Handy–Bessis bounds for the well x⁴ + x³ + 0.5x² − x

A particle on the whole line has H = ½p² + V, with V = x⁴ + x³ + 0.5x² − x and ħ = m = 1. Bound the lowest level, E₀.

Bounds, including derived ones, are rounded outwards (lower ones down, upper ones up). Widths come from the printed numbers.

The lowest state has no node, so μₜ = ∫xᵗψ dx are the moments of a positive measure. For a test function h, (H − E)h = R with
  R = −0.5h″ + (x⁴ + x³ + 0.5x² − x − E)h.
At E = E₀, ∫Rψ dx = 0. Taking h = xᵗ gives
  μₜ₊₄ + μₜ₊₃ + 0.5μₜ₊₂ − μₜ₊₁ − Eμₜ − 0.5t(t − 1)μₜ₋₂ = 0
With μ₀ = 1, in terms of E, μ₁, μ₂ and μ₃,
  μ₄ = E + μ₁ − 0.5μ₂ − μ₃
  μ₅ = −E − μ₁ + Eμ₁ + 1.5μ₂ + 0.5μ₃
  μ₆ = 1 + 0.5E + 0.5μ₁ − Eμ₁ − 1.25μ₂ + Eμ₂ + μ₃
  μ₇ = −1 + E + 4μ₁ + 0.5Eμ₁ − Eμ₂ − 2.25μ₃ + Eμ₃

Their Hankel matrix must be positive. For instance,
  μ₂μ₄ − μ₃² = Eμ₂ + μ₁μ₂ − 0.5μ₂² − μ₂μ₃ − μ₃² ≥ 0
Where that fails, some h has R > 0, which the integral above forbids at E₀. At E = 0.2,
  h = x⁴ − 6x² + 12
  h″ = 12x² − 12
  R = x⁸ + x⁷ − 5.5x⁶ − 7x⁵ + 8.8x⁴ + 18x³ + 1.2x² − 12x + 3.6
R is positive, with minimum 0.26 at x ≈ 0.426. As h > 0 too, the local energy E + R/h exceeds E, and E₀ > 0.2 (Barta).
At E = 1.2,
  h = x⁶ − x⁵ − 10x⁴ + 4x³ + 37x² − 38
  h″ = 30x⁴ − 20x³ − 120x² + 24x + 74
  R = x¹⁰ − 10.5x⁸ − 7.5x⁷ + 35.8x⁶ + 50.2x⁵ − 26.5x⁴ − 69.8x³ − 3.4x² + 26x + 8.6
R is positive, with minimum 0.82 at x ≈ −0.486. Here h changes sign at x ≈ −1.49 and 1.15. Kept only where h < 0, so that hR < 0, the test function is a trial state of energy below E, so E₀ < 1.2.
The table has the best bounds found as more moments are used, each with an exactly checked h. Diagonalization guides the search for E. The interval's width is relative to the first excitation energy, E₁ − E₀ ≈ 1.93.

moments up to | matrix size | E₀ | width | seconds
x⁴ | 3 | ≥ −0.24 | — | 0.02
x⁶ | 4 | ≥ −0.24 | — | 0.02
x⁸ | 5 | ≥ 0.39 | — | 0.02
x¹⁰ | 6 | [0.56, 1.10] | 0.28 | 0.03
x¹² | 7 | [0.63, 0.88] | 0.13 | 0.03
x¹⁴ | 8 | [0.751, 0.87] | 0.062 | 0.04
x¹⁶ | 9 | [0.751, 0.794] | 0.022 | 0.04
x²⁰ | 11 | [0.7790, 0.7845] | 0.0028 | 0.05
x²⁴ | 13 | [0.78107, 0.7819] | 4.3×10⁻⁴ | 0.08
x²⁸ | 15 | [0.781220, 0.781310] | 4.7×10⁻⁵ | 0.1
x³² | 17 | [0.781255, 0.7812675] | 6.5×10⁻⁶ | 0.1
x⁴⁰ | 21 | [0.78126433, 0.78126450] | 8.8×10⁻⁸ | 0.3

Any positive factor may multiply both the measure and the test function, which changes the recursion. With moments up to x¹⁴, and factors scaled to the diagonalized state's size:

factor | E₀ | width
exp(−0.4x²) | [0.772, 0.796] | 0.012
exp(−x²) | [0.7785, 0.7822] | 0.0019
exp(−2x²) | [0.7801, 0.7835] | 0.0018

With the factor exp(−2x²),
  R = −0.5h″ + 4xh′ + (x⁴ + x³ − 7.5x² − x + 2 − E)h
  μₜ₊₄ + μₜ₊₃ − 7.5μₜ₊₂ − μₜ₊₁ + [2(2t + 1) − E]μₜ − 0.5t(t − 1)μₜ₋₂ = 0
At E = 0.77,
  h = x⁸ − 3x⁷ + 4x⁶ + 20x⁴ + 4.3x³ + 41.5x² + 9.2x + 33.9
  h′ = 8x⁷ − 21x⁶ + 24x⁵ + 80x³ + 12.9x² + 83x + 9.2
  h″ = 56x⁶ − 126x⁵ + 120x⁴ + 240x² + 25.8x + 83
  R = x¹² − 2x¹¹ − 6.5x¹⁰ + 25.5x⁹ + 26.23x⁸ − 67.39x⁷ − 31.28x⁶ + 61.45x⁵ + 12.15x⁴ − 19.711x³ − 0.405x² + 1.316x + 0.197
R is positive, with minimum 0.058 at x ≈ −0.157. Also h > 0, so E₀ > 0.77.
At E = 0.795,
  h = x⁸ + x⁷ − 5x⁶ + x⁵ − 18x⁴ − 5.6x³ − 40x² − 9.5x − 33.06
  h′ = 8x⁷ + 7x⁶ − 30x⁵ + 5x⁴ − 72x³ − 16.8x² − 80x − 9.5
  h″ = 56x⁶ + 42x⁵ − 150x⁴ + 20x³ − 216x² − 33.6x − 80
  R = x¹² + 2x¹¹ − 11.5x¹⁰ − 12.5x⁹ + 52.705x⁸ + 3.105x⁷ − 65.625x⁶ + 10.705x⁵ + 28.35x⁴ − 5.758x³ − 2.75x² + 0.4125x + 0.1627
R is positive, with minimum 0.053 at x ≈ −0.211. Here h changes sign at x ≈ −3.24 and 2.53, so E₀ < 0.795.

moments up to | E₀ with this factor | width | seconds
x⁴ | ≥ −19.57 | — | 0.02
x⁶ | [−8.32, 2.13] | 5.4 | 0.02
x⁸ | [−2.07, 1.12] | 1.7 | 0.03
x¹⁰ | [0.55, 0.85] | 0.16 | 0.03
x¹² | [0.773, 0.791] | 0.0093 | 0.04
x¹⁴ | [0.7801, 0.7835] | 0.0018 | 0.04
x¹⁶ | [0.78105, 0.78162] | 3.0×10⁻⁴ | 0.04
x²⁰ | [0.781252, 0.781270] | 9.3×10⁻⁶ | 0.08
x²⁴ | [0.78126425, 0.78126480] | 2.8×10⁻⁷ | 0.1

Together, these bounds put E₀ in [0.78126433, 0.78126450]. E₀ is concave in the coefficient of x⁴ in V, with slope ⟨x⁴⟩. The same method gives E₀ ≥ 0.7622406 at 0.9 and E₀ ≥ 0.7992126 at 1.1. The chords to E₀ ≤ 0.78126450 at 1 put ⟨x⁴⟩ in [0.179, 0.191], and diagonalization gives 0.185.

Perturbation theory about the oscillator 2x², whose lowest state is exp(−x²), multiplies that state by 1 + h₁ + h₂ + …, with
  h₁ = (12x + 9x² − 8x³ − 6x⁴)/48
  h₂ = (720x + 810x² + 840x³ − 285x⁴ − 864x⁵ + 20x⁶ + 480x⁷ + 180x⁸)/23040
Its partial sums, of the terms as rounded, compare with the best bounds on E₀ as follows.

order | energy term | sum | (sum − nearer bound)/(E₁ − E₀)
0 and 1 | 0.8125 | 0.81250 | 0.016
2 | −9/256 ≈ −0.03516 | 0.77734 | −0.0020
3 | 55/4096 ≈ 0.01343 | 0.79077 | 0.0049
4 | ≈ −0.02959 | 0.76118 | −0.010
5 | ≈ 0.07045 | 0.83163 | 0.026
6 | ≈ −0.19762 | 0.63401 | −0.076

Let E* be the lowest level for V = x⁴ + x³ + 0.25x² − x. With test functions exp(−2x²) h,
  R = −0.5h″ + 4xh′ + (x⁴ + x³ − 7.75x² − x + 2 − E)h
  μₜ₊₄ + μₜ₊₃ − 7.75μₜ₊₂ − μₜ₊₁ + [2(2t + 1) − E]μₜ − 0.5t(t − 1)μₜ₋₂ = 0
  μ₄ = −2 + E + μ₁ + 7.75μ₂ − μ₃
  μ₅ = 2 − E − 7μ₁ + Eμ₁ − 6.75μ₂ + 8.75μ₃
  μ₆ = (−264 + 140E + 236μ₁ − 16Eμ₁ + 909μ₂ + 16Eμ₂ − 248μ₃)/16
At E = 0.24,
  h = x⁶ + x⁵ + 0.7x⁴ + 0.3x³ + 1.4x² + 0.5x + 0.86
  h′ = 6x⁵ + 5x⁴ + 2.8x³ + 0.9x² + 2.8x + 0.5
  h″ = 30x⁴ + 20x³ + 8.4x² + 1.8x + 2.8
  R = x¹⁰ + 2x⁹ − 6.05x⁸ − 7.75x⁷ + 21.035x⁶ + 20.635x⁵ − 12.358x⁴ − 10.287x³ + 2.299x² + 1.12x + 0.1136
R is positive, with minimum 0.024 at x ≈ −0.881. Also h > 0, so E* > 0.24.
At E = 0.83,
  h = x⁶ − 5x⁴ − 2x³ − 10x² − 2.7x − 8.4
  h′ = 6x⁵ − 20x³ − 6x² − 20x − 2.7
  h″ = 30x⁴ − 60x² − 12x − 20
  R = x¹⁰ + x⁹ − 12.75x⁸ − 8x⁷ + 51.92x⁶ + 7.8x⁵ − 32.45x⁴ − 3.815x³ + 6.1x² + 0.441x + 0.172
R is positive, with minimum 0.16 at x ≈ −0.0354. Here h changes sign at x ≈ −2.43 and 2.72, so E* < 0.83.
Moments up to x²⁴ put E* in [0.71464971, 0.7146505], and E* − E₀ in [−0.06661479, −0.06661383].